Frustrating spins 1/2 and 1 on a 7-site fragment of the body-centred cubic lattice

Sites 1…6 have spin s = 1; site 7 has spin s = 1/2. H = Σ J Sᵢ·Sⱼ over 8 bonds:
J = 1 on 5–7, 6–7
J = −1 on 1–5, 2–6, 3–6, 4–5
J = x on 2–5, 4–6
As x rises from 0, bound the first point x* at which the ground state's total spin changes.

Bounds are rounded outwards (lower ones down, upper ones up), and the intercepts and slopes of the states' lines are rounded up. Percentages come from the printed bounds.

Write H = A + xB. For x ≤ 0, Lieb–Mattis applies to the sublattices {1…6} and {7}, of spins 6×1 = 6 and 1/2, so S = 11/2. Let E be the lowest energy with S = 11/2, and F that of the other 6 sectors. Certified diagonalization (<0.1 s) gives, at x = 0:
S | multiplets | energy ≥ | slope ⟨B⟩ ≤
3/2 | 76 | −4.657 | −1.851
5/2 | 69 | −4.826 | −1.176
7/2 | 44 | −4.991 | −0.311
9/2 | 20 | −5.153 | 0.736
11/2 | 6 | −5.312 | 1.958
13/2 | 1 | −3.001 | 2.001
The one sector left out has energy ≥ −4.485.

Split B into solvable pieces:
  S₂·S₅ ≥ −1×(1 + 1) = −2; likewise S₄·S₆
So B ≥ −2×2 = −4. By Weyl, F ≥ −5.153 − 4x while E's state at x = 0 gives E ≤ −5.311 + 1.958x, so x* ≥ 0.158/5.958 ≥ 0.0265.

E and F are concave, so they lie above their chords and below their states' lines ⟨A⟩ + x⟨B⟩. The spin holds while one of E's lines is under F's chords, and has changed once one of F's lines is under E's chords. A coarse scan first finds the spin changed at x = 0.5, so start there.
x = 0.5: E ≥ −4.339 with line −5.304 + 1.931x, and F ≥ −5.754 (S = 1/2) with line −4.391 − 2.724x.
  −5.311 + 1.958x minus F's chord is −0.158 at 0 and 1.422 at 0.5, so x* ≥ 0.5×0.158/1.58 ≥ 0.050.
  S = 9/2's line from x = 0, −5.152 + 0.736x, minus E's chord is 0.16 at 0 and −0.445 at 0.5, so x* ≤ 0.5×0.16/0.605 ≤ 0.133.
x = 0.1: E ≥ −5.117 with line −5.311 + 1.954x, and F ≥ −5.087 (S = 9/2) with line −5.145 + 0.585x.
  [0, 0.1] is safe: at worst, at 0.1, −5.115 < −5.087.
  −5.311 + 1.954x minus F's chord is −0.0286 at 0.1 and 1.42 at 0.5, so x* ≥ 0.1 + 0.4×0.0286/1.4486 ≥ 0.107.
  −5.145 + 0.585x minus E's chord is 0.0305 at 0.1 and −0.5135 at 0.5, so x* ≤ 0.1 + 0.4×0.0305/0.544 ≤ 0.123.
x = 0.13: E ≥ −5.0576 with line −5.3113 + 1.9523x, and F ≥ −5.07 (S = 9/2) with line −5.1408 + 0.5459x.
  −5.3113 + 1.9523x minus F's chord is −0.02907 at 0.1 and 0.012499 at 0.13, so x* ≥ 0.1 + 0.03×0.02907/0.041569 ≥ 0.1209.
  −5.1408 + 0.5459x minus E's chord is 0.03079 at 0.1 and −0.012233 at 0.13, so x* ≤ 0.1 + 0.03×0.03079/0.043023 ≤ 0.1215.
x = 0.1212: E ≥ −5.0748 with line −5.3114 + 1.9527x, and F ≥ −5.0748 (S = 9/2) with line −5.1422 + 0.5569x.
  −5.3114 + 1.9527x minus F's chord is −0.02913 at 0.1 and 0.00006724 at 0.1212, so x* ≥ 0.1 + 0.0212×0.02913/0.02919724 ≥ 0.1211.
  −5.1422 + 0.5569x minus E's chord is 0.00009628 at 0.1212 and −0.012203 at 0.13, so x* ≤ 0.1212 + 0.0088×0.00009628/0.01229928 ≤ 0.1213.

So 0.1211 ≤ x* ≤ 0.1213. The width is 0.17% of the lower end, and Weyl's bound reached 22% of that end. To first order in x, S = 9/2 would cross at (−5.153 + 5.312)/(1.958 − 0.736) ≈ 0.130. Classical spins start to cant near 0.111. Further diagonalization finds a ground state with S = 9/2 at x = 0.122; S = 1/2 at x = 0.5, 1, 1.5, 2, 3, 5 and 10.